Smearing bounds for a quantum plasma of two species

Point charges Z fill space on a rigid background of charge density −3/(4πr_s³), with Coulomb forces, in Hartree units. We bound the ground-state energy per particle, ε, at r_s = 0.04, 0.2, 1.5 and 8.

Species | Fixed share | Z | Mass | Statistics
A | 0.8 | 3 | 1 | Fermi, two flavours
B | 0.2 | 5 | 5 | Fermi, two flavours

Bounds are rounded outwards (lower ones down, upper ones up) unless marked ≈, and each species' trial energy is rounded up. Gaps come from the printed numbers.

Following Lieb and Narnhofer, smear each charge over a radius R, with a share Q(y) of it within yR. By Newton's theorem that lowers the repulsion, and with the self-energies Z²α/R added the electrostatic energy is positive. Here α = (1 + ∫₀¹Q²/y² dy)/2. The background costs ZβR²/(2r_s³) more, with β = ∫₀¹y² dQ. The best R = r_s∛(Zα/β) bounds the potential energy by −cZ^(5/3)/r_s, where c = (3/2)∛(α²β).

(a) The density ∝ y(1 + 4y³)(1 − y⁴) has Q = (154/205)y⁴ + (352/205)y⁷ − (77/205)y⁸ − (224/205)y¹¹, so Q²/y² = (23716/42025)y⁶ + (108416/42025)y⁹ − (23716/42025)y¹⁰ + (123904/42025)y¹² − (4928/1681)y¹³ + (5929/42025)y¹⁴ − (157696/42025)y¹⁶ + (34496/42025)y¹⁷ + (50176/42025)y²⁰. Then 2α = 1 + 3388/42025 + 54208/210125 − 2156/42025 + 123904/546325 − 352/1681 + 5929/630375 − 157696/714425 + 17248/378225 + 7168/126075 = 499780864/417938625, and β = 308/615 + 2464/1845 − 308/1025 − 2464/2665 = 73304/119925. So ∛(α/β) = 0.9927 and c ≤ 0.9035.

(b) The density ∝ y(1 + 5y³)(1 − y³) has Q = (7/9)y⁴ + (16/9)y⁷ − (14/9)y¹⁰, so Q²/y² = (49/81)y⁶ + (224/81)y⁹ + (20/27)y¹² − (448/81)y¹⁵ + (196/81)y¹⁸. Then 2α = 1 + 7/81 + 112/405 + 20/351 − 28/81 + 196/1539 = 1484/1235, and β = 14/27 + 112/81 − 35/27 = 49/81. So ∛(α/β) = 0.9977 and c ≤ 0.9033.

(c) The density ∝ y³(1 + 5y)(1 − y³) has Q = (21/34)y⁶ + (45/17)y⁷ − (7/17)y⁹ − (63/34)y¹⁰, so Q²/y² = (441/1156)y¹⁰ + (945/289)y¹¹ + (2025/289)y¹² − (147/289)y¹³ − (2583/578)y¹⁴ − (2835/289)y¹⁵ + (49/289)y¹⁶ + (441/289)y¹⁷ + (3969/1156)y¹⁸. Then 2α = 1 + 441/12716 + 315/1156 + 2025/3757 − 21/578 − 861/2890 − 2835/4624 + 49/4913 + 49/578 + 3969/21964 = 1253977753/1067889680, and β = 63/136 + 35/17 − 63/187 − 105/68 = 959/1496. So ∛(α/β) = 0.9711 and c ≤ 0.9069.

The uniform ball has α = β = 3/5 and c = 9/10, the best of these. Here ⟨Z^(5/3)⟩ = 0.8 × 6.2403 + 0.2 × 14.620 = 7.9162, which one radius for all would raise to ∛(⟨Z²⟩²⟨Z⟩) = ∛(12.2² × 3.4) = 7.9689. Ideal Fermi seas bound the kinetic energy by (0.8 × 0.42113 + 0.2 × 0.033425)/r_s² ≈ 0.34359/r_s². From above, fermions take the best of a Fermi sea, a polarized one and a polarized determinant of Gaussians on a bcc lattice. The species are either mixed but independent, or apart in neutral domains, and the table has each one's energy per particle.

r_s | 0.04 | 0.2 | 1.5 | 8
ε ≥, uniform balls of one radius | 35.4 | −27.28 | −4.629 | −0.8912
ε ≥, (a) | 35.9 | −27.18 | −4.616 | −0.8887
ε ≥, (b) | 35.9 | −27.17 | −4.615 | −0.8885
ε ≥, (c) | 35.2 | −27.31 | −4.634 | −0.8921
ε ≥, uniform balls with R ∝ ∛Z | 36.6 | −27.04 | −4.598 | −0.8853
A mixed | 199.6 (sea) | −2.20 (sea) | −2.134 (crystal) | −0.5256 (crystal)
B mixed | −116.5 (crystal) | −34.46 (crystal) | −5.364 (crystal) | −1.0526 (crystal)
ε ≤, mixed | 136.4 | −8.65 | −2.780 | −0.6310
A apart | 260.6 (sea) | −1.01 (sea) | −2.314 (crystal) | −0.5837 (crystal)
B apart | −140.8 (crystal) | −48.72 (crystal) | −7.914 (crystal) | −1.5708 (crystal)
ε ≤, apart | 180.4 | −10.55 | −3.434 | −0.7811
best gap/(0.9⟨Z^(5/3)⟩/r_s) | 56% | 46% | 25% | 12%